Free energy of a mixed-spin Heisenberg cluster on a bipyramid over a 6-gon

Quantum spins a, h of size 5/2 and b, c, d, e, f, g of size 1/2 have H = ΣJ S·S′ = a·b + a·c + a·d + a·e + a·f + a·g + b·c + b·g + b·h + c·d + c·h + d·e + d·h + e·f + e·h + f·g + f·h + g·h. With ħ and Boltzmann's constant 1, bound F = −T ln Z at T = 3.

Bounds are rounded outwards (lower ones down, upper ones up), and the gaps between them come from the printed numbers.

There are 6² × 2⁶ = 2304 states. With X = S(S + 1) = 35/4 and 3/4, the means mₙ of Hⁿ over them are m₁ = 0, m₂ = ΣJ²XX′/3 = (12×(3/4)×(35/4) + 6×(3/4)²)/3 = 219/8 and, with twelve triangles, m₃ = (2/3)ΣΠ(JX) − ΣJ³XX′/6 = (2/3)(12×315/64) − (657/8)/6 = 411/16. Exact integer traces give the next ones as 82489/32, 108205/16, 50942357/128, 226080953/128.

Adding angular momenta, b·(a + h) ≥ −3, c·(a + b + h) ≥ −13/4, d·(a + c + h) ≥ −13/4, e·(a + d + f + h) ≥ −7/2, f·(a + h) ≥ −3 and g·(a + b + f + h) ≥ −7/2, so H ≥ −39/2. Parallel spins give the ceiling 33/2.

Z/2304 is the mean over the spectrum of φ(x) = exp(−(1/3)x), whose derivatives alternate in sign. A Gauss, Radau or Lobatto rule replaces the spectrum by a few weighted nodes with the same first K moments. It fixes none, one or both of those two ends as nodes, and the others are the roots of an orthogonal polynomial. By Hermite's remainder it overestimates Z if it has a node at −39/2, and otherwise underestimates it.
K = 2: Radau gives (73/1087) φ(−39/2) + 0.9328 φ(73/52) ≈ 44.669 + 0.584, so F ≥ −34.665.
   Radau gives (726/799) φ(−73/44) + (73/799) φ(33/2) ≈ 1.5797 + 0.0004, so F ≤ −24.599.
K = 3: Lobatto gives 0.03097 φ(−39/2) + 0.9122 φ(−115/314) + 0.05685 φ(33/2) ≈ 20.60 + 1.03 + 0.0002, so F ≥ −32.450.
   Gauss, from the roots of 584x² − 548x − 15987, gives 0.54466 φ(−4.7839) + 0.4553 φ(5.722) ≈ 2.6833 + 0.0676, so F ≤ −26.262.
K = 4: Radau, from the roots of 433530x² − 1907972x − 9760477, gives 0.010959 φ(−39/2) + 0.6821 φ(−3.030) + 0.3069 φ(7.431) ≈ 7.289 + 1.873 + 0.026, so F ≥ −29.881.
   Radau, from the roots of 267930x² + 1018804x − 5227177, gives 0.33755 φ(−6.7100) + 0.6375 φ(2.908) + 0.02493 φ(33/2) ≈ 3.160 + 0.242 + 0.0001, so F ≤ −26.900.
K = 5: Lobatto, from the roots of x² + 0.65063x − 20.664, gives 0.00538387 φ(−39/2) + 0.47514 φ(−4.8827) + 0.50101 φ(4.232) + 0.018464 φ(33/2) ≈ 3.5810 + 2.4192 + 0.1222 + 0.0001, so F ≥ −28.664.
   Gauss, from the roots of x³ − 2.0178x² − 92.272x + 29.551, gives 0.17379 φ(−8.8216) + 0.7017 φ(0.3184) + 0.1245 φ(10.52) ≈ 3.289 + 0.631 + 0.004, so F ≤ −27.328.
K = 6: Radau, from the roots of x³ − 6.785x² − 71.29x + 136.9, gives 0.002737 φ(−39/2) + 0.2909 φ(−6.759) + 0.6263 φ(1.712) + 0.08007 φ(11.83) ≈ 1.820 + 2.768 + 0.354 + 0.002, so F ≥ −28.022.
   Radau, from the roots of x³ + 5.6235x² − 63.216x − 119.53, gives 0.091066 φ(−10.544) + 0.6221 φ(−1.710) + 0.2745 φ(6.630) + 0.01237 φ(33/2) ≈ 3.060 + 1.100 + 0.030 + 5×10⁻⁵, so F ≤ −27.525.

Twenty traces took 3 s. Gaps are relative to −T ln 2304 − F, which is 4.43 at the last row's midpoint, and some odd K are skipped.
K | F ≥ | F ≤ | gap
6 | −28.022 | −27.525 | 11%
7 | −27.759 | −27.601 | 3.6%
8 | −27.690 | −27.639 | 1.2%
9 | −27.661 | −27.647 | 0.32%
10 | −27.6553 | −27.6518 | 0.079%
12 | −27.65288 | −27.65271 | 0.0038%
14 | −27.6527624 | −27.6527570 | 0.00012%
15 | −27.65275841 | −27.65275776 | 1.5×10⁻⁵%
For the lower bound at K = 6, the bond-by-bond floor −51/2 gives −28.624, and the floor −16.51 from a certified diagonalization gives −27.838.

The susceptibility has χT = tr M²e^(−H/T)/Z, with M = ΣSᶻ. The same rules bound that trace, on the spectrum weighted by M², and it is divided by the opposite bound on Z. The mean of M² over all states is ΣX/3 = 22/3, that of M²H is (2/9)ΣJXX′ = 73/4, and higher powers of H give 3389/12, 63707/32, 3152971/96, 131972063/384. With K = 12:
T | F ≥ | F ≤ | χT ≥ | χT ≤
12 | −94.028 | −94.027 | 6.065 | 6.066
6 | −48.675 | −48.674 | 5.182 | 5.183
3 | −27.653 | −27.652 | 4.016 | 4.018
3/2 | −19.86 | −19.79 | 2.58 | 2.86
3/4 | −18.67 | −17.56 | 0.37 | 12.19